An expectation value from energy bounds for a well between two plateaus

(a) A particle on the line has H = −d²/dx² + V with V = 20 tanh⁴x + (1/2) tanh²x − 9 tanh x (ħ²/2m = 1). E₀ is its lowest energy. Enclose ⟨tanh²x⟩₀, the average in the eigenstate of energy E₀.
(b) As in (a), with V = 20 tanh⁴x + tanh²x − 9 tanh x.
(c) As in (a), with V = 20 tanh⁴x + 2 tanh²x − 9 tanh x.

Bounds are rounded outwards (lower ones down, upper ones up). Gaps and percentages come from the rounded numbers as printed.

(a) Put t = tanh x ∈ (−1, 1), so that t′ = 1 − t² and V = 20t⁴ + t²/2 − 9t, which tends to 59/2 on the left and 23/2 on the right.

If H + λO ≥ e, then E₀ + λ⟨O⟩₀ ≥ e. With an upper bound on E₀, each sign of λ bounds ⟨O⟩₀ from one side. Here O = t². Take ψ = φ = e^(3x/2) sech⁴x, so that ψ′/φ = 3/2 − 4t. Averaging over the normalized φ², (n + 8)⟨tⁿ⁺¹⟩ = n⟨tⁿ⁻¹⟩ + 3⟨tⁿ⟩, so ⟨t⟩ = 3/8, ⟨t²⟩ = 17/72 and ⟨t⁴⟩ = 5/48. Then
  kinetic = ⟨16t² − 12t + 9/4⟩ = 34/9 − 9/2 + 9/4 = 55/36
  potential = ⟨20t⁴ + t²/2 − 9t⟩ = 25/12 + 17/144 − 27/8 = −169/144
and E₀ ≤ 55/36 − 169/144 = 17/48 < 0.355.

For real W(x), integrating ‖ψ′ + Wψ‖² by parts gives H = A†A + U, with A = d/dx + W and U = V + W′ − W². As A†A ≥ 0, H ≥ inf U, and a number lies under U if the difference can be written with no negative term.

With λ = 6, V becomes 20t⁴ + 13t²/2 − 9t. For W = 8t²/5 + 3t − 6/5,
  W′ = −16t³/5 − 3t² + 16t/5 + 3 and W² = 64t⁴/25 + 48t³/5 + 129t²/25 − 36t/5 + 36/25
  U = 436t⁴/25 − 64t³/5 − 83t²/50 + 7t/5 + 39/25
  U − 5/4 = (436/25)(t² − 40t/109 − 1/8)² + (4/15)(t − 3/8)² + 277t²/3270 ≥ 0
so H + 6O ≥ 5/4 = 1.25. Hence ⟨O⟩₀ ≥ (5/4 − 17/48)/6 = 43/288 > 0.149.

With λ = −6, V becomes 20t⁴ − 11t²/2 − 9t. For W = 4t² − 21/16,
  W′ = 8t − 8t³ and W² = 16t⁴ − 21t²/2 + 441/256
  U = 4t⁴ − 8t³ + 5t² − t − 441/256
  U + 9/5 = 4t⁴ − 8t³ + 5t² − t + 99/1280 = 4(t² − t + 1/8)² + 19/1280 ≥ 0
so H − 6O ≥ −9/5 = −1.8. Hence ⟨O⟩₀ ≤ (−9/5 − 17/48)/(−6) = 517/1440 < 0.360.

So 0.149 ≤ ⟨tanh²x⟩₀ ≤ 0.360, a gap of 96% of the observable's standard deviation (0.219). Numerically (uncertified) ⟨tanh²x⟩₀ ≈ 0.2610. On the same scale the lower bound misses it by 51%, and the upper by 45%.

(b) Put t = tanh x ∈ (−1, 1), so that t′ = 1 − t² and V = 20t⁴ + t² − 9t, which tends to 30 on the left and 12 on the right.

Take ψ = φ = e^(3x/2) sech⁴x, so that ψ′/φ = 3/2 − 4t. Averaging over the normalized φ², (n + 8)⟨tⁿ⁺¹⟩ = n⟨tⁿ⁻¹⟩ + 3⟨tⁿ⟩, so ⟨t⟩ = 3/8, ⟨t²⟩ = 17/72 and ⟨t⁴⟩ = 5/48. Then
  kinetic = ⟨16t² − 12t + 9/4⟩ = 34/9 − 9/2 + 9/4 = 55/36
  potential = ⟨20t⁴ + t² − 9t⟩ = 25/12 + 17/72 − 27/8 = −19/18
and E₀ ≤ 55/36 − 19/18 = 17/36 < 0.473.

With λ = 6, V becomes 20t⁴ + 7t² − 9t. For W = 5t²/3 + 3t − 7/6,
  W′ = −10t³/3 − 3t² + 10t/3 + 3 and W² = 25t⁴/9 + 10t³ + 46t²/9 − 7t + 49/36
  U = 155t⁴/9 − 40t³/3 − 10t²/9 + 4t/3 + 59/36
  U − 27/20 = 155t⁴/9 − 40t³/3 − 10t²/9 + 4t/3 + 13/45 = (t + 1/5)²[(155/9)(t − 91/155)² + 58/1395] + (14/45)(t − 2/5)² ≥ 0
so H + 6O ≥ 27/20 = 1.35. Hence ⟨O⟩₀ ≥ (27/20 − 17/36)/6 = 79/540 > 0.146.

With λ = −6, V becomes 20t⁴ − 5t² − 9t. For W = 4t² − 5/4,
  W′ = 8t − 8t³ and W² = 16t⁴ − 10t² + 25/16
  U = 4t⁴ − 8t³ + 5t² − t − 25/16
  U + 13/8 = 4t⁴ − 8t³ + 5t² − t + 1/16 = 4(t² − t + 1/8)² ≥ 0
so H − 6O ≥ −13/8 = −1.625. Hence ⟨O⟩₀ ≤ (−13/8 − 17/36)/(−6) = 151/432 < 0.350.

So 0.146 ≤ ⟨tanh²x⟩₀ ≤ 0.350, a gap of 94% of the observable's standard deviation (0.216). Numerically (uncertified) ⟨tanh²x⟩₀ ≈ 0.2540. On the same scale the lower bound misses it by 50%, and the upper by 44%.

(c) Put t = tanh x ∈ (−1, 1), so that t′ = 1 − t² and V = 20t⁴ + 2t² − 9t, which tends to 31 on the left and 13 on the right.

Take ψ = φ = e^(3x/2) sech⁴x, so that ψ′/φ = 3/2 − 4t. Averaging over the normalized φ², (n + 8)⟨tⁿ⁺¹⟩ = n⟨tⁿ⁻¹⟩ + 3⟨tⁿ⟩, so ⟨t⟩ = 3/8, ⟨t²⟩ = 17/72 and ⟨t⁴⟩ = 5/48. Then
  kinetic = ⟨16t² − 12t + 9/4⟩ = 34/9 − 9/2 + 9/4 = 55/36
  potential = ⟨20t⁴ + 2t² − 9t⟩ = 25/12 + 17/36 − 27/8 = −59/72
and E₀ ≤ 55/36 − 59/72 = 17/24 < 0.709.

With λ = 6, V becomes 20t⁴ + 8t² − 9t. For W = 3t²/2 + 19t/6 − 7/6,
  W′ = −3t³ − 19t²/6 + 3t + 19/6 and W² = 9t⁴/4 + 19t³/2 + 235t²/36 − 133t/18 + 49/36
  U = 71t⁴/4 − 25t³/2 − 61t²/36 + 25t/18 + 65/36
  U − 19/12 = 71t⁴/4 − 25t³/2 − 61t²/36 + 25t/18 + 2/9 = (t + 1/5)²[(71/4)(t − 196/355)² + 397/15975] + (3/625 − t/750) ≥ 0
so H + 6O ≥ 19/12 > 1.583. Hence ⟨O⟩₀ ≥ (19/12 − 17/24)/6 = 7/48 > 0.145.

With λ = −3, V becomes 20t⁴ − t² − 9t. For W = 3t² + 5t/4 − 5/4,
  W′ = −6t³ − 5t²/4 + 6t + 5/4 and W² = 9t⁴ + 15t³/2 − 95t²/16 − 25t/8 + 25/16
  U = 11t⁴ − 27t³/2 + 59t²/16 + t/8 − 5/16
  U + 11/25 = 11t⁴ − 27t³/2 + 59t²/16 + t/8 + 51/400 = 11(t² − 27t/44 − 3/100)² + (1/6)(t − 21/25)² + 32t²/825 ≥ 0
so H − 3O ≥ −11/25 = −0.44. Hence ⟨O⟩₀ ≤ (−11/25 − 17/24)/(−3) = 689/1800 < 0.383.

So 0.145 ≤ ⟨tanh²x⟩₀ ≤ 0.383, a gap of 113% of the observable's standard deviation (0.211). Numerically (uncertified) ⟨tanh²x⟩₀ ≈ 0.2406. On the same scale the lower bound misses it by 45%, and the upper by 67%.